Building Bazley's bound for ¹A₁, ³A₁ and ³B₂ in two electrons on charges 1/2, 1/2, 3/2, 1/2 and 1/2 (trigonal bipyramid, R = 2.5 bohr)

Two electrons move in the continuum around fixed point charges: X(1) and X(2) are the poles of a trigonal bipyramid with every edge R, and X(3), X(4) and X(5) go round its equator, where R = 2.5. In atomic units Ĥ = h₁ + h₂ + 1/r₁₂, with h = −∇²/2 − (1/2)/r_X(1) − (1/2)/r_X(2) − (3/2)/r_X(3) − (1/2)/r_X(4) − (1/2)/r_X(5). Energies omit the Coulomb energy among the centres, 5·(1/4)/2.5 + 4·(3/4)/2.5 + (1/4)/4.082 ≈ 1.761. The point group is C2v, with X(1) at (0, 2.04, −0.41), X(3) at (0, 0, 1.03) and X(4) at (1.25, 0, −1.13) and the others placed by symmetry. In each of the sectors ¹A₁ (totally symmetric), ³A₁ and ³B₂ (transforming like y), the levels are E₀ ≤ E₁ ≤ …, with each multiplet counted once. Which configurations carry the lower bound on E₀?

Bounds are rounded outwards (lower ones down, upper ones up). Gaps and percentages come from the printed numbers.

The states of h below −0.297 are counted by the eigenvalues above 1 of its Birman–Schwinger kernel. Expanding that in 1425 Sturmians, with a bound on the rest, shows that eigenvalue number 30 is at most 0.957, so there are only 29: 12×a₁ + 7×b₂ + 7×b₁ + 3×a₂. Gaussian orbitals |i⟩ approximate those, and 3×a₁ + b₂ + b₁ more, marked °, allow for correlation. Bounds on their residuals prove h ≥ Σ eᵢ|i⟩⟨i| − 0.297(1 − P), where P projects on all 34. These are the main ones used below, with their radius about the centre of charge, their mean inverse distance from each kind of centre (which shows where they sit) and their e:

orbital | √⟨r²⟩ | ⟨1/r_X(1)⟩ | ⟨1/r_X(3)⟩ | ⟨1/r_X(4)⟩ | e
1a₁ | 1.44 | 0.42 | 1.45 | 0.43 | −1.9484
2a₁ | 2.11 | 0.45 | 0.60 | 0.60 | −1.2352
1b₂ | 2.43 | 0.55 | 0.47 | 0.39 | −1.0850
1b₁ | 2.43 | 0.37 | 0.46 | 0.52 | −1.0180
3a₁ | 3.3 | 0.36 | 0.46 | 0.31 | −0.8107
4a₁ | 3.3 | 0.39 | 0.36 | 0.37 | −0.7024
2b₂ | 3.5 | 0.35 | 0.37 | 0.31 | −0.6523
5a₁ | 3.7 | 0.31 | 0.35 | 0.35 | −0.6347
6a₁ | 4.5 | 0.25 | 0.31 | 0.29 | −0.5729
3b₂ | 5.0 | 0.27 | 0.26 | 0.23 | −0.5314
7a₁ | 6.3 | 0.20 | 0.25 | 0.19 | −0.4357
7b₂ | 8.5 | 0.16 | 0.16 | 0.15 | −0.3169
13a₁° | 4.2 | 0.39 | 0.76 | 0.32 | −0.2096
15a₁° | 3.8 | 0.41 | 1.19 | 0.37 | −0.1035

Without repulsion a configuration has its bare energy, the sum of its e. A state with an electron outside P is only known to lie above −1.9484 − 0.297 = −2.2454, a ceiling on every bound from these orbitals. Bazley's projection restores part of the repulsion: by Cauchy–Schwarz, 1/r₁₂ is at least the operator that is (Q r₁₂ Q)⁻¹ on a set Q of configurations and 0 elsewhere, so that replacement lowers every level. A bound is set either by an eigenvalue of the matrix inside Q or by something left outside. Q starts from the lowest configuration. Each later step adds the lowest one outside if that holds the bound down, and otherwise the one that gains most at that step. The first few give a certificate: with their bare energies D on a diagonal and a rounded matrix M ≥ Q r₁₂ Q, completing squares in D + M⁻¹ − x leaves as many negative ones as there are eigenvalues below x. That is done with the exact M⁻¹ and shown rounded, without terms under 0.0005, and rounding M and x can leave it a little below the table's row for the same configurations. The conclusions use each table's last row, and not these short certificates.

¹A₁ has 15·16/2 (a₁⊗a₁) + 8·9/2 (b₂⊗b₂) + 8·9/2 (b₁⊗b₁) + 3·4/2 (a₂⊗a₂) = 198 configurations. From above, 128 correlated Gaussians give −3.1414, which leaves 0.7554 to recover from bare (1a₁)².

added to Q | its bare energy | bound set by | E₀ ≥ | recovered
(1a₁)² | −1.9484 − 1.9484 = −3.8968 | Q's matrix | −3.2329 | 87.9%
1a₁ 3a₁ | −1.9484 − 0.8107 = −2.7591 | Q's matrix | −3.2223 | 89.3%
1a₁ 13a₁° | −1.9484 − 0.2096 = −2.1580 | Q's matrix | −3.2183 | 89.8%
1a₁ 7a₁ | −1.9484 − 0.4357 = −2.3841 | Q's matrix | −3.2135 | 90.5%
1a₁ 15a₁° | −1.9484 − 0.1035 = −2.0519 | Q's matrix | −3.2099 | 90.9%
(2a₁)² | −1.2352 − 1.2352 = −2.4704 | Q's matrix | −3.2062 | 91.4%
(1b₁)² | −1.0180 − 1.0180 = −2.0360 | Q's matrix | −3.2044 | 91.7%
all 198 |  | Q's matrix | −3.1778 | 95.2%

For the first three, with x = −3.22:

rows of M | rows of M⁻¹, to four decimals | diagonal of D + M⁻¹ − x
1.507  −0.352  −0.158 | 0.6886  0.0862  0.0464 | 0.0118
−0.352  3.092  −0.522 | 0.0862  0.3430  0.0581 | 0.8039
−0.158  −0.522  3.316 | 0.0464  0.0581  0.3129 | 1.3749

The quadratic form is about 1.375(v₃ + 0.034v₁ + 0.042v₂)² + 0.801(v₂ + 0.105v₁)² + 0.0013v₁². Outside Q nothing is below 1a₁ 2a₁ at −3.1836, so E₀ ≥ −3.22, against the table's −3.2183.

³A₁ has 15·14/2 (a₁⊗a₁) + 8·7/2 (b₂⊗b₂) + 8·7/2 (b₁⊗b₁) + 3·2/2 (a₂⊗a₂) = 164 configurations. From above, 128 correlated Gaussians give −2.7883, which leaves 0.3953 to recover from bare 1a₁ 2a₁.

added to Q | its bare energy | bound set by | E₀ ≥ | recovered
1a₁ 2a₁ | −1.9484 − 1.2352 = −3.1836 | Q's matrix | −2.8181 | 92.5%
1a₁ 5a₁ | −1.9484 − 0.6347 = −2.5831 | Q's matrix | −2.8158 | 93.0%
2a₁ 3a₁ | −1.2352 − 0.8107 = −2.0459 | Q's matrix | −2.8135 | 93.6%
1a₁ 6a₁ | −1.9484 − 0.5729 = −2.5213 | Q's matrix | −2.8115 | 94.1%
2a₁ 4a₁ | −1.2352 − 0.7024 = −1.9376 | Q's matrix | −2.8097 | 94.6%
2a₁ 13a₁° | −1.2352 − 0.2096 = −1.4448 | Q's matrix | −2.8083 | 94.9%
2a₁ 7a₁ | −1.2352 − 0.4357 = −1.6709 | Q's matrix | −2.8069 | 95.3%
all 164 |  | Q's matrix | −2.7956 | 98.2%

For the first three, with x = −2.816:

rows of M | rows of M⁻¹, to four decimals | diagonal of D + M⁻¹ − x
2.75  −0.38  −0.30 | 0.3717  0.0359  0.0282 | 0.0041
−0.38  3.90  0.05 | 0.0359  0.2599  −0.0006 | 0.4928
−0.30  0.05  3.89 | 0.0282  −0.0006  0.2593 | 1.0294

The quadratic form is about 1.029(v₃ + 0.027v₁ − 0.001v₂)² + 0.493(v₂ + 0.073v₁)² + 0.0007v₁². Outside Q nothing is below 1a₁ 3a₁ at −2.7591, so E₀ ≥ −2.816, against the table's −2.8135.

³B₂ has 15·8 (a₁⊗b₂) + 8·3 (b₁⊗a₂) = 144 configurations. From above, 128 correlated Gaussians give −2.6452, which leaves 0.3882 to recover from bare 1a₁ 1b₂.

added to Q | its bare energy | bound set by | E₀ ≥ | recovered
1a₁ 1b₂ | −1.9484 − 1.0850 = −3.0334 | Q's matrix | −2.6742 | 92.5%
1b₂ 3a₁ | −1.0850 − 0.8107 = −1.8957 | Q's matrix | −2.6695 | 93.7%
1a₁ 3b₂ | −1.9484 − 0.5314 = −2.4798 | Q's matrix | −2.6657 | 94.7%
2a₁ 2b₂ | −1.2352 − 0.6523 = −1.8875 | Q's matrix | −2.6644 | 95.1%
1a₁ 7b₂ | −1.9484 − 0.3169 = −2.2653 | Q's matrix | −2.6634 | 95.3%
1b₂ 13a₁° | −1.0850 − 0.2096 = −1.2946 | Q's matrix | −2.6626 | 95.5%
1b₂ 7a₁ | −1.0850 − 0.4357 = −1.5207 | Q's matrix | −2.6615 | 95.8%
all 144 |  | Q's matrix | −2.6544 | 97.6%

For the first three, with x = −2.667:

rows of M | rows of M⁻¹, to four decimals | diagonal of D + M⁻¹ − x
2.79  −0.45  −0.55 | 0.3725  0.0376  0.0408 | 0.0061
−0.45  4.29  0.16 | 0.0376  0.2372  −0.0036 | 1.0085
−0.55  0.16  4.87 | 0.0408  −0.0036  0.2101 | 0.3973

The quadratic form is about 1.008(v₂ + 0.037v₁ − 0.004v₃)² + 0.397(v₃ + 0.103v₁)² + 0.0005v₁². Outside Q nothing is below 1a₁ 2b₂ at −2.6007, so E₀ ≥ −2.667, against the table's −2.6657.

Taking out of the full Q every configuration with an orbital of one symmetry lowers the bounds by:

orbitals | ¹A₁ | ³A₁ | ³B₂
a₁ | 0.7190 (to bare (1a₁)²) | 0.3880 (to bare 1a₁ 2a₁) | 0.3790 (to bare 1a₁ 1b₂)
b₂ | 0.0069 | 0.0018 | 0.3790 (to bare 1a₁ 1b₂)
b₁ | 0.0057 | 0.0015 | 0.0010
a₂ | under 0.0001 | under 0.0001 | 0.0010

The full bounds took 46 s. In the vector that attains each (uncertified), the slack comes from the projected repulsion and from replacing h by e. Those two parts reach from the unrounded bound up to that vector's own true energy, and so need not add up to the gap to the Gaussians' upper bound. That gap is also given relative to the ionization energy (the ion's ground energy, from a separate trial function, less this level's upper bound: −1.948 + 3.141 = 1.193 for ¹A₁, −1.948 + 2.788 = 0.840 for ³A₁, −1.948 + 2.645 = 0.697 for ³B₂).

sector | leading weights | true − projected repulsion | ⟨h₁ + h₂⟩ − bare | gap
¹A₁ | (1a₁)² 0.899, 1a₁ 2a₁ 0.071, 1a₁ 3a₁ 0.016 | 0.6737 − 0.6282 = 0.0455 | 0.0033 | 0.0364 (3.1%)
³A₁ | 1a₁ 2a₁ 0.975, 1a₁ 5a₁ 0.0077, 1a₁ 4a₁ 0.0052 | 0.3772 − 0.3700 = 0.0072 | 0.0019 | 0.0073 (0.87%)
³B₂ | 1a₁ 1b₂ 0.969, 1a₁ 3b₂ 0.014, 1a₁ 2b₂ 0.010 | 0.3705 − 0.3600 = 0.0105 | 0.0016 | 0.0092 (1.3%)